Building the Kantorovich potential of four electrons on 11 sites of a face-centred cubic lattice

A finite lattice model has four electrons, at most one per site. With coordinates in units of 1/√2, the sites are A (1,1,0), B (2,2,0), C (2,1,1), D (1,2,1), E (2,3,1), F (2,0,2), G (1,1,2), H (3,1,2), J (0,2,2), K (2,2,2), L (1,3,2). The screened pair energy 120 exp(−r/5)/r is rounded to w = 98, 64, 49, 40, 34 at squared distances r² = 1, 2, 3, 4, 5. The mean occupations are ρ = A 0.4, B 0.4, C 0.2, D 0.4, E 0.5, F 0.3, G 0.1, H 0.3, J 0.6, K 0.4, L 0.4. A plan is a mixture of configurations (lists of occupied sites) with these means, and V is the least mean repulsion of any plan. No quantum state with these occupations has less.

The pair energies are
   B  C  D  E  F  G  H  J  K  L
A 98 98 98 49 49 64 40 49 49 40
B    98 98 98 40 49 49 40 64 49
C       98 64 98 98 98 49 98 49
D          98 49 98 49 98 98 98
E             34 49 49 49 98 98
F                98 98 40 64 34
G                   64 98 98 64
H                      34 98 40
J                         64 98
K                            98

Given any potential u on the sites, call a configuration's repulsion minus its sum of u its net energy. If c is the lowest of the 330 net energies, averaging gives V ≥ c + Σ u_i ρ_i. Start from the Fermi–Amaldi potential, 3/4 of Σ_{j≠i} w_ij ρ_j, rounded: u = A 165, B 186, C 230, D 243, E 186, F 146, G 226, H 158, J 154, K 217, L 195. The lowest is BGHL, with c = 315 − 186 − 226 − 158 − 195 = −450, so V ≥ −450 + 747.6 = 297.6.

If every lowest configuration has at most k electrons in a set S, but ρ(S) > k, raising u on S by δ gains δ(ρ(S) − k), until a fuller configuration ties. Each step scans many sets for an S with a large gain. It lists the configurations that are lowest, then one that ties with them soonest and its present net energy.
1. S = ABDEJKL has ρ = 3.1 but gets 2 from BGHL. ABGL has 3 there, at 364 − 165 − 186 − 226 − 195 = −408, so δ = 42. Now u = (207, 228, 230, 285, 228, 146, 226, 158, 196, 259, 237), c = −534, V ≥ 343.8.
2. S = CDEFGHJKL has ρ = 3.2 but gets at most 3 from ABGL, AEGL, BGHL. CEGL has 4 there, at 422 − 230 − 228 − 226 − 237 = −499, so δ = 35. Now u = (207, 228, 265, 320, 263, 181, 261, 193, 231, 294, 272), c = −639, V ≥ 350.8.
3. S = BCDJ has ρ = 1.6 but gets at most 1 from AEGL, BGHL, CEGL. BDFL has 2 there, at 368 − 228 − 320 − 181 − 272 = −633, so δ = 6. Now u = (207, 234, 271, 326, 263, 181, 261, 193, 237, 294, 272), c = −645, V ≥ 354.4.
4. S = ACFH has ρ = 1.2 but gets 1 from BDFL, BGHL, CEGL. ADHL has 2 there, at 365 − 207 − 326 − 193 − 272 = −633, so δ = 12. Now u = (219, 234, 283, 326, 263, 193, 261, 205, 237, 294, 272), c = −657, V ≥ 356.8.
5. S = J has ρ = 0.6 but gets none from ADHL, BDFL, BGHL, CEGL. AEJK has 1 there, at 358 − 219 − 263 − 237 − 294 = −655, so δ = 2. Now u = (219, 234, 283, 326, 263, 193, 261, 205, 239, 294, 272), c = −657, V ≥ 358.
6. S = ABCDFGHJK has ρ = 3.1 but gets at most 3 from ADHL, AEJK, BDFL, BGHL, CEGL, CEJK. BFJK has 4 there, at 312 − 234 − 193 − 239 − 294 = −648, so δ = 9. Now u = (228, 243, 292, 335, 263, 202, 270, 214, 248, 303, 272), c = −684, V ≥ 358.9.
7. S = ABCDGJ has ρ = 2.1 but gets 2 from ADHL, AEJK, BDFL, BFJK, BGHL, CEJK. CDEJ has 3 there, at 456 − 292 − 335 − 263 − 248 = −682, so δ = 2. Now u = (230, 245, 294, 337, 263, 202, 272, 214, 250, 303, 272), c = −688, V ≥ 359.1.
8. S = EFH has ρ = 1.1 but gets 1 from ADHL, AEJK, BDFL, BFJK, BGHL, CDEJ, CEJK. AEHJ has 2 there, at 270 − 230 − 263 − 214 − 250 = −687, so δ = 1. Now u = (230, 245, 294, 337, 264, 203, 272, 215, 250, 303, 272), c = −689, V ≥ 359.2.

The lowest configurations can now be mixed into ρ, and such a plan attains the bound:
probability | configuration | repulsion | sum of u
0.2 | AEJK | 49 + 49 + 49 + 49 + 98 + 64 = 358 | 1047
0.2 | BDFL | 98 + 40 + 49 + 49 + 98 + 34 = 368 | 1057
0.1 | ADHL | 98 + 40 + 40 + 49 + 98 + 40 = 365 | 1054
0.1 | AEHJ | 49 + 40 + 49 + 49 + 49 + 34 = 270 | 959
0.1 | BFJK | 40 + 40 + 64 + 40 + 64 + 64 = 312 | 1001
0.1 | BGHL | 49 + 49 + 49 + 64 + 64 + 40 = 315 | 1004
0.1 | CDEJ | 98 + 64 + 49 + 98 + 98 + 49 = 456 | 1145
0.1 | CEJK | 64 + 49 + 98 + 49 + 98 + 64 = 422 | 1111
Hence V = 0.2·358 + 0.2·368 + 0.1·365 + 0.1·270 + 0.1·312 + 0.1·315 + 0.1·456 + 0.1·422 = 359.2, which is 139.28 below the mean field, Σ_{i<j} w_ij ρ_i ρ_j = 498.48. Relative to that 139.28, the gap was 44% initially, 6.0% after step 2, 1.7% after step 4, 0.22% after step 6 and 0.072% after step 7.

Other starting points would have given:
trial potential | u, rounded | lowest | V ≥ | gap
zero | 0, 0, 0, 0, 0, 0, 0, 0, 0, 0, 0 | AEFJ, AEHJ | 270 | 64%
the Hartree potential Σ_{j≠i} w_ij ρ_j | 221, 248, 306, 323, 248, 194, 301, 211, 206, 289, 260 | BCGL | 288.8 | 51%
the potential of ρ less the one unit of charge nearest the site (its own first) | 162, 189, 228, 265, 199, 129, 213, 142, 167, 230, 201 | BGHL | 336.7 | 16%